Casimir inequalities for a spin-(½, 3/2, 1) Heisenberg strip with three sites, one square and two pentagons per cell

Each cell n ∈ ℤ has spins aₙ, bₙ and cₙ of lengths ½, 3/2 and 1 (ħ = 1), and

H = Σₙ [aₙ·bₙ + aₙ·aₙ₊₁ + bₙ·cₙ + bₙ·cₙ₊₁ + cₙ·bₙ₊₁].

Bound the ground-state energy per cell, e, in exact rationals by adding angular momenta.

Bounds and percentage ranges are rounded outwards (lower ends down, upper ends up), but a fraction's decimal after ≈ is rounded to the nearest. The gap and percentages come from the printed bounds.

Averaged over n, let x = ⟨aₙ·bₙ⟩, y = ⟨aₙ·aₙ₊₁⟩, z = ⟨bₙ·cₙ⟩ and u = ⟨bₙ·cₙ₊₁ + cₙ·bₙ₊₁⟩/2, so that e = x + y + z + 2u. A block here is two groups of spins, with one coupling inside each and one between them. The pairs in a group of total length A add up to [A(A + 1) − Σs(s + 1)]/2, and groups of lengths A ≥ B have a scalar product in [−B(A + 1), AB]. A block's lowest level, averaged over its images under the lattice's symmetries, is a linear inequality on the means, and a linear program combines these.

Single bonds give x ≥ −5/4, y ≥ −3/4, z ≥ −5/2 and u ≥ −5/2, so e ≥ −5/4 − 3/4 − 5/2 − 5 = −19/2 = −9.5.

Blocks of three spins:
- a₁·(b₁ + a₂) ≥ −½×(2 + 1), so x + y ≥ −3/2 (the last optimum had −2).
- c₁·(b₁ + b₂) ≥ −1×(3 + 1), so z + u ≥ −4 (was −5).
- c₂·(b₁ + b₃) ≥ −1×(3 + 1), so u ≥ −2 (was −5/2).
Then e = (x + y) + (z + u) + u ≥ −3/2 − 4 − 2 = −15/2 = −7.5. An optimal point is x = −5/4, y = −1/4, z = −2, u = −2.

Blocks of four spins:
- c₂·(b₁ + b₂ + b₃) ≥ −1×(9/2 + 1), so z + 2u ≥ −11/2 (was −6).
Then e = (x + y) + (z + 2u) ≥ −3/2 − 11/2 = −7. An optimal point is x = −5/4, y = −1/4, z = −5/2, u = −3/2. Such blocks of five or six gain nothing in x, y, z and u alone.

Bring in the uncoupled p = ⟨aₙ·bₙ₊₁ + bₙ·aₙ₊₁⟩/2, q = ⟨bₙ·bₙ₊₁⟩ and r = ⟨bₙ·bₙ₊₂⟩, which must cancel in the end:
- With a₁ + a₂ of length 0 or 1, (a₁ + a₂)·(b₁ + b₂) + 4 a₁·a₂ is at least 0 − 3 = −3 or −4 + 1 = −3, so x + 2y + p ≥ −3/2.
- With a₁ + b₁ and a₂ + b₂ of lengths (1, 1), (1, 2), (2, 1) or (2, 2), −2 (a₁ + b₁)·(a₂ + b₂) + a₁·b₁ + 2 a₂·b₂ is at least −2 − 5/4 − 5/2 = −23/4, −4 − 5/4 + 3/2 = −15/4, −4 + 3/4 − 5/2 = −23/4 or −8 + 3/4 + 3/2 = −23/4, so 3x − 2y − 4p − 2q ≥ −23/4.
- With a₂ + b₂ of length 1 or 2, −4 b₁·(a₂ + b₂) + 3 a₂·b₂ is at least −6 − 15/4 = −39/4 or −12 + 9/4 = −39/4, so 3x − 4p − 4q ≥ −39/4.
- With b₁ + b₂ + b₃ of length ½, 3/2, 5/2, 7/2 or 9/2, 9 c₂·(b₁ + b₂ + b₃) + 2 (b₁·b₂ + b₁·b₃ + b₂·b₃) is at least −39/2, −30, −34, −36 or −36, so 9z + 18u + 4q + 2r ≥ −36.
- b₁·b₃ ≤ 3/2×3/2, so r ≤ 9/4.
Then e = (4/7)(x + 2y + p) + (1/14)(3x − 2y − 4p − 2q) + (1/14)(3x − 4p − 4q) + (1/28)(z + 2u) + (3/28)(9z + 18u + 4q + 2r) − (3/14)r ≥ −6/7 − 23/56 − 39/56 − 11/56 − 27/7 − 27/56 = −13/2 = −6.5. An optimal point is x = −5/4, y = 1/4, z = −5/2, u = −3/2, p = −3/4, q = 9/4, r = 9/4.

All two-group blocks of up to six among nine consecutive spins (ordered a₁, b₁, c₁, a₂, …), with 18 unknowns, stay at −13/2. The uncoupled p, q and r were picked with hindsight, by trying subsets of the means in this program's certificate.

From above, take products of blocks in which two groups at full length are coupled to their least total spin. The projection theorem gives the moments, and a bond between blocks has their product. Periods of 1, 2 and 3 cells were searched.
- Single spins, repeated every cell: point a₁, c₁ up and b₁ down. Then x = −3/4, y = 1/4, z = −3/2 and u = −3/2, so e ≤ −5.
- Pairs: nothing lower was found.
- Up to five spins, repeated every three cells: couple a₁ + a₃ (spin 1) with a₂ to total spin ½, pointing up, so that, for example, ⟨a₁·a₂⟩ = −1/2, ⟨aᶻ₁⟩ = 1/3 and ⟨aᶻ₂⟩ = −1/6; couple b₁ + b₂ + b₃ (spin 9/2) with c₂ to total spin 7/2, pointing down, so that, for example, ⟨b₁·c₂⟩ = −11/6, ⟨bᶻ₁⟩ = −77/54 and ⟨cᶻ₂⟩ = 7/9; point c₁, c₃ up. Then x = (−2×77/162 + 77/324)/3 = −77/324, y = (−2×1/2 + 1/9)/3 = −8/27, z = (−2×77/54 − 11/6)/3 = −253/162 and u = (−4×77/54 − 2×11/6)/6 = −253/162, so e ≤ −1691/324 ≈ −5.2191.

Numerically, locally translation-invariant density matrices on 8 spins certify e ≥ −6.358 (2 s for the best cluster tried), and a matrix-product state of bond dimension 32 certifies e ≤ −6.095 (3 s). The gap between the rational bounds −13/2 and −1691/324 is 1.28, about 21% of |e| ≈ 6.095. By the numerical bounds, the rational lower bound's own error is 11 to 32% of that gap.

The matrix-product state has x = −0.926, y = −0.012, z = −1.757, u = −1.701, p = −0.414, q = 1.913 and r = 1.775 (uncertified). Its excess over −13/2, which includes its own error, is the sum of each inequality's slack times its multiplier:

inequality | slack | multiplier | product
x + 2y + p ≥ −3/2 | 0.136 | 4/7 | 0.078
3x − 2y − 4p − 2q ≥ −23/4 | 0.826 | 1/14 | 0.059
3x − 4p − 4q ≥ −39/4 | 0.976 | 1/14 | 0.070
z + 2u ≥ −11/2 | 0.341 | 1/28 | 0.012
9z + 18u + 4q + 2r ≥ −36 | 0.771 | 3/28 | 0.083
r ≤ 9/4 | 0.475 | 3/14 | 0.102

These products, from the rounded means, add up to 0.404.

With coupling J on the u bonds, e = x + y + z + 2Ju. Leaving out the uncoupled pairs, the inequalities above give:

J | optimal x, y, z, u | e ≥
0 to 1 | −5/4, −1/4, −5/2, −3/2 | −4 − 3J
1 to 4 | −5/4, −1/4, −3/2, −2 | −3 − 4J